4 to 35 fermions held together by springs and Coulomb repulsion

N identical fermions move in the three-dimensional continuum at zero total momentum, with H = Σpᵢ²/2m + Σv(rᵢⱼ) over all pairs and v(r) = r² + 0.5/r. Units are ħ = m = 1. All have the same spin. Bound the bottom E of the spectrum for N = 4, 6, 7 and 35.

Bounds are rounded outwards (lower ones down, upper ones up), with each boson energy in the summary rounded up. Gaps come from the printed numbers.

Pairs. At zero total momentum H is the sum over pairs of ap² + v with a = 2/N (Hall–Post), so an even pair is above that operator's lowest even level, and an odd pair above its lowest odd one. Here every pair is odd.
Stars. H is also half the sum, over each choice of a central particle, of the others moving independently around it in ap² + v with a = 1/(N − 1) (Lévy-Leblond). They must fill its levels by Pauli's rule. Let Fₙ be the sum of the lowest n states; labels such as 1p count the levels within a partial wave. A spin state with n particles then contributes [(N − n)Fₙ + nFₙ₋₁]/2.
Upper bounds come from determinants of oscillator orbitals, the lowest being exp(−r²/2s), filled in the order x, y, z, xx, xy, xz, yy, …. With Q quanta, their internal kinetic energy is (Q + (3/2)(N − 1))/2s, and their potential energy is a sum of Talmi integrals Iₖ, the means of v in the densities r²ᵏ exp(−r²/2s). As v is convex in r², any tangent α + λr² lies below it, and that solvable problem bounds E from the same side (envelope theory).

N = 4. At a = 1/2 the even and odd levels are at least 2.756 and 3.974. So E ≥ 6 × 3.974 ≥ 23.84. At a = 1/3 the lowest states are at or above 2.422 (1s) and 3.368 (1p ×3), so E ≥ 2 F₃ = 2 × 9.158 ≥ 18.31. The determinant has Q = 3 and ⟨H⟩ = 3.75/s + 6I₁. At s = 0.376, I₀, I₁, … ≈ 1.7786, 2.3137, so ⟨H⟩ ≈ 9.973 + 13.882 and E ≤ 23.86. The tangent at r = 1.36 has α ≈ 0.5515 and λ ≈ 0.9006, so E ≥ 6α + 7.5√(8λ) ≥ 23.44.

N = 6. At a = 1/3 the even and odd levels are at least 2.422 and 3.368. So E ≥ 15 × 3.368 ≥ 50.52. At a = 1/5 the lowest states are at or above 2.102 (1s), 2.777 (1p ×3) and 3.571 (1d ×5), so E ≥ 3 F₅ = 3 × 14.004 ≥ 42.01. The determinant has Q = 7 and ⟨H⟩ = 7.25/s + (29/2)I₁ − 5I₂ + (11/2)I₃. At s = 0.309, I₀, I₁, … ≈ 1.64468, 2.02345, 2.54576, 3.10908, so ⟨H⟩ ≈ 23.463 + 33.711 and E ≤ 57.18. The tangent at r = 1.33 has α ≈ 0.5639 and λ ≈ 0.8937, so E ≥ 15α + 14.5√(12λ) ≥ 55.94.

N = 7. At a = 2/7 the even and odd levels are at least 2.315 and 3.172. So E ≥ 21 × 3.172 ≥ 66.61. At a = 1/6 the lowest states are at or above 2.010 (1s), 2.605 (1p ×3) and 3.317 (1d ×5), so E ≥ 3.5 F₆ = 3.5 × 16.459 ≥ 57.60. The determinant has Q = 9 and ⟨H⟩ = 9/s + (157/8)I₁ − (31/4)I₂ + (73/8)I₃. At s = 0.287, I₀, I₁, … ≈ 1.60568, 1.93145, 2.40616, 2.92342, so ⟨H⟩ ≈ 31.359 + 45.933 and E ≤ 77.30. The tangent at r = 1.3 has α ≈ 0.5769 and λ ≈ 0.8862, so E ≥ 21α + 18√(14λ) ≥ 75.51.

N = 35. At a = 2/35 the even and odd levels are at least 1.638 and 1.898. So E ≥ 595 × 1.898 ≥ 1129. At a = 1/34 the lowest states are at or above 1.504 (1s), 1.648 (1p ×3), 1.871 (1d ×5), 2.121 (2s), 2.134 (1f ×7), 2.284 (2p ×3), 2.419 (1g ×9) and 2.521 (2d ×5), so E ≥ 17.5 F₃₄ = 17.5 × 74.090 ≥ 1296. The determinant has Q = 105 and ⟨H⟩ = 78/s + ⟨V⟩. At s = 0.136, ⟨H⟩ ≈ 574 + 1081 and E ≤ 1655. The tangent at r = 1.1 has α ≈ 0.6818 and λ ≈ 0.8122, so E ≥ 595α + 156√(70λ) ≥ 1581.

Summary. The first bound puts every pair in the even level. The gap is between the best lower bound and the upper one, relative to the trial state's kinetic energy.
N | no Pauli rule | parity | stars | envelope | upper bound | gap
4 | 16.53 | 23.84 | 18.31 | 23.44 | 23.86 | 0.20% (parity)
6 | 36.33 | 50.52 | 42.01 | 55.94 | 57.18 | 5.3% (envelope)
7 | 48.61 | 66.61 | 57.60 | 75.51 | 77.30 | 5.7% (envelope)
35 | 974 | 1129 | 1296 | 1581 | 1655 | 13% (envelope)
Subtracting the energy of a Gaussian state of as many bosons proves that antisymmetry costs at least 23.84 − 16.61 = 7.23 for N = 4, 55.94 − 36.58 = 19.36 for N = 6, 75.51 − 49.01 = 26.50 for N = 7 and 1581 − 1015 = 566 for N = 35.